Weighted cluster bounds for the t–J model on the triangular tube at n = 7/9

Spin-½ electrons move on an infinite one-dimensional lattice with sites A, B and C in each cell, and the operators c are projected so that no site is doubly occupied. Each cell's bonds, with the far end's cell offset in brackets, are of two types:
  α (legs): A–A(1), B–B(1), C–C(1)
  β (rungs): A–B, A–C, B–C
Each site has four bonds.

  H = Σ_bonds [−t T_ij + J(S_i·S_j − (1/4) n_i n_j)],

with T_ij = Σ_σ (c†_iσ c_jσ + h.c.), n_i = n_i↑ + n_i↓ and S_i the spin at i. Here t = 1 and J = 1.5. There are n = 7/9 electrons per site, or 7/3 per cell, and e is the ground-state energy per site. How well do clusters of 2 to 10 sites bound e from below?

Bounds are rounded outwards (lower ones down, upper ones up), and a tiny safety margin can shift even round values. Unless stated otherwise, gaps and percentages come from the printed numbers.

Single bonds. Sharing each site's terms equally among its bonds writes H − μ Σ n_i, with μ = −2, as a sum of two-site operators h.
  α, 3 per cell: h = −T_12 + 1.5 S_1·S_2 − 0.375 n_1 n_2 + 0.5(n_1 + n_2). With N = 0 to 2 electrons the lowest levels are 0, −0.5 and −0.5.
  β, 3 per cell: the same h as α.
A cell has ⟨Σ n_i⟩ = 7/3, so e ≥ [3 × (−0.5) + 3 × (−0.5) − 2 × 7/3]/3 ≥ −2.5556.

Upper bounds come from trial states. Uncorrelated sites, filled at random, have energy −49/108. A Fermi sea with one fixed spin direction on each site in a doubled cell (a net spin of 0.06 per site, densities that differ by up to 0.57 on equivalent sites) gives e ≤ −1.1076. Matrix-product states of bond dimension 16, 40 and 100 give e ≤ −1.5082, −1.5357 and −1.5439. A gap is the distance from a lower bound to −1.5439, relative to the energy −49/108 + 1.5439 ≈ 1.0902 gained over the uncorrelated sites.

Anderson's clusters. Averaging a ground state over the lattice's symmetries keeps its energy and gives equivalent terms equal means. All sites are equivalent. So if a cluster operator h has the same total coefficient, for each type of term, as one cell of H − μ Σ n_i, then 3e − (7/3)μ = ⟨h⟩, which is at least the lowest level λ of h over all sectors of particle number and Sᶻ. Each bound has its own best μ, and a cluster's means refer to a mixture of the lowest states of h with the right density. The table gives the lower bound on e when each total is shared equally, and when the shares are optimized. Sites are named by position, so B1 is site B of cell 1.
row | sites | shape | bonds | largest sector | equal weights | optimized | gap | seconds
(a) | A0 B0 A1 | path | 1α 1β | 6 | −2.3172 | −2.3056 | 70% | <0.1
(b) | A0 B0 C0 A1 | triangle, one dangling site | 1α 3β | 12 | −2.1255 | −1.9528 | 38% | <0.1
(c) | A0 B0 C0 A1 B1 | triangle, 4-ring | 2α 4β | 30 | −1.9797 | −1.8264 | 26% | 0.1
(d) | A0 A1 B1 C1 A2 | triangle, two dangling sites | 2α 3β | 30 | −1.9234 | −1.7432 | 18% | <0.1
(e) | A0 B0 C0 A1 B1 C1 | two triangles, three 4-rings | 3α 6β | 90 | −1.7892 | −1.7892 | 23% | <0.1
(f) | A0 B0 A1 B1 C1 A2 | triangle, 4-ring, one dangling site | 3α 4β | 90 | −1.8300 | −1.6915 | 14% | 0.3
(g) | A0 B0 C0 A1 B1 C1 A2 | two triangles, three 4-rings, one dangling site | 4α 6β | 210 | −1.7496 | −1.6587 | 11% | 0.5
(h) | A0 B0 A1 B1 C1 A2 B2 | triangle, two 4-rings | 4α 5β | 210 | −1.7783 | −1.6540 | 10% | 0.3
(i) | A0 B0 C0 A1 B1 C1 A2 B2 | two triangles, four 4-rings | 5α 7β | 560 | −1.7046 | −1.6330 | 8.2% | 0.8
(j) | A0 B0 C0 A1 B1 C1 A2 B2 C2 | three triangles, six 4-rings | 6α 9β | 1680 | −1.6796 | −1.6227 | 7.2% | 0.9
(k) | A0 B0 C0 A1 B1 C1 A2 B2 C2 A3 | three triangles, six 4-rings, one dangling site | 7α 9β | 4200 | −1.6813 | −1.6009 | 5.2% | 7
With equal weights (k) loses to some smaller cluster. Optimized, (g) with 7 sites beats every equal-weight row. At equal size, optimized (d) beats (c), (f) beats (e) and (h) beats (g) despite having fewer bonds.

Number the sites as listed, from 1. Row (a) has bonds α 13, β 12. Its optimized weights, at μ = 0.25, round to
  h = −3 T_13 − 3 T_12 + 4.5 S_1·S_3 + 4.5 S_1·S_2 − 1.125 n_1 n_3 − 1.125 n_1 n_2 + 0.75 n_1 − 0.75 n_2 − 0.75 n_3.
With 0, 1, 2, … electrons the lowest levels are about 0.00, −4.31, −7.500, −7.500. The proved minimum gives e ≥ [−7.5001 + 0.25 × 7/3]/3 ≥ −2.3056.

Row (c) has bonds α 14 25, β 12 13 23 45. Its optimized weights, at μ = −0.78, round to
  h = −3(T_14 + T_25)/2 − 0.95 T_12 − 1.34(T_13 + T_23)/2 − 0.71 T_45 + 4.5(S_1·S_4 + S_2·S_5)/2 + 2.25 S_1·S_2 + 2.53(S_1·S_3 + S_2·S_3)/2 − 0.28 S_4·S_5 − 1.125(n_1 n_4 + n_2 n_5)/2 − 0.27 n_1 n_2 − 1.23(n_1 n_3 + n_2 n_3)/2 + 0.375 n_4 n_5 + 2.46(n_1 + n_2)/2 + 0.53 n_3 − 0.65(n_4 + n_5)/2.
The levels are about 0.00, −2.12, −3.658, −3.660, −3.661, −3.660. The proved minimum gives e ≥ [−3.6610 − 0.78 × 7/3]/3 = −1.8270. A separate certificate, not shown, has less rounded coefficients, and its own minimum over all particle numbers gives −1.8264.

Row (d) has bonds α 12 25, β 23 24 34. Its optimized weights, at μ = −0.35, round to
  h = −3(T_12 + T_25)/2 − 3.06(T_23 + T_24)/2 + 0.06 T_34 + 4.5(S_1·S_2 + S_2·S_5)/2 + 4.24(S_2·S_3 + S_2·S_4)/2 + 0.26 S_3·S_4 − 1.125(n_1 n_2 + n_2 n_5)/2 − 1.39(n_2 n_3 + n_2 n_4)/2 + 0.265 n_3 n_4 + 0.28(n_1 + n_5)/2 + 0.72 n_2 + 0.05(n_3 + n_4)/2.
The levels are about 0.00, −2.63, −4.413, −4.414, −4.414, −4.414. The proved minimum gives e ≥ [−4.4143 − 0.35 × 7/3]/3 ≥ −1.7437. A separate certificate with less rounded coefficients gives −1.7432.

Row (j) has bonds α 14 25 36 47 58 69, β 12 13 23 45 46 56 78 79 89. In its certificate, at μ = −0.7, h is the sum over rows of the coefficient times the average of the operators.
operators | equal share | mean at equal shares (uncertified) | optimized coefficient, rounded
T_ij on β bonds, total −3:
  T_12, T_13, T_23, T_78, T_79, T_89 | 2/3 | 0.38 | −1.11
  T_45, T_46, T_56 | 1/3 | 0.20 | −1.89
S_i·S_j on β bonds, total 4.5:
  S_1·S_2, S_1·S_3, S_2·S_3, S_7·S_8, S_7·S_9, S_8·S_9 | 2/3 | −0.19 | 0.72
  S_4·S_5, S_4·S_6, S_5·S_6 | 1/3 | −0.14 | 3.78
n_i n_j on β bonds, total −1.125:
  n_1 n_2, n_1 n_3, n_2 n_3, n_7 n_8, n_7 n_9, n_8 n_9 | 2/3 | 0.54 | −0.565
  n_4 n_5, n_4 n_6, n_5 n_6 | 1/3 | 0.64 | −0.56
n_i, total 2.1:
  n_1, n_2, n_3, n_7, n_8, n_9 | 2/3 | 0.76 | 0.72
  n_4, n_5, n_6 | 1/3 | 0.81 | 1.38
The terms that leave no choice add −3(T_14 + T_25 + T_36 + T_47 + T_58 + T_69)/6 + 4.5(S_1·S_4 + S_2·S_5 + S_3·S_6 + S_4·S_7 + S_5·S_8 + S_6·S_9)/6 − 1.125(n_1 n_4 + n_2 n_5 + n_3 n_6 + n_4 n_7 + n_5 n_8 + n_6 n_9)/6.
The levels are about 0.00, −1.28, −2.43, −2.70, −2.93, −2.96, −3.233, −3.16, −3.236, −2.96. The proved minimum gives e ≥ [−3.2362 − 0.7 × 7/3]/3 ≥ −1.6232. A separate certificate with less rounded coefficients gives −1.6227. Equal weights let ⟨T_12⟩ exceed ⟨T_45⟩ by 0.18, and the optimum brings both to about 0.30.

Reweighting (j) gains 0.0569, or 42% of its gap at equal weights. By the unrounded bounds of separate runs, reweighting only T_ij gives 71% of that gain, only S_i·S_j gives 41%, only n_i n_j gives 17% and only n_i gives 10%. Reweighting all but T_ij gives 79%, all but S_i·S_j gives 71%, all but n_i n_j gives over 99% and all but n_i gives 99%.

The gap 0.0788 of (j) splits among the terms of H by the difference of their uncertified means:
term | coefficient per site | mean in the bound | in the best trial state | part of the gap
T_ij on α bonds | −1 | 0.2602 | 0.1688 | 0.0914
T_ij on β bonds | −1 | 0.2964 | 0.3569 | −0.0605
S_i·S_j on α bonds | 1.5 | −0.2549 | −0.1936 | 0.0920
n_i n_j on α bonds | −0.375 | 0.6002 | 0.6106 | −0.0039
S_i·S_j on β bonds | 1.5 | −0.1610 | −0.1917 | −0.0461
n_i n_j on β bonds | −0.375 | 0.5790 | 0.5636 | 0.0058
These approximate parts add up to 0.0787.

Result: −1.6009 ≤ e ≤ −1.5439, a gap of 5.2%. The lower bound comes from row (k), by a separate certificate that is not shown. The best mean-field energy found, −1.1076, is too high by 0.4363 to 0.4933.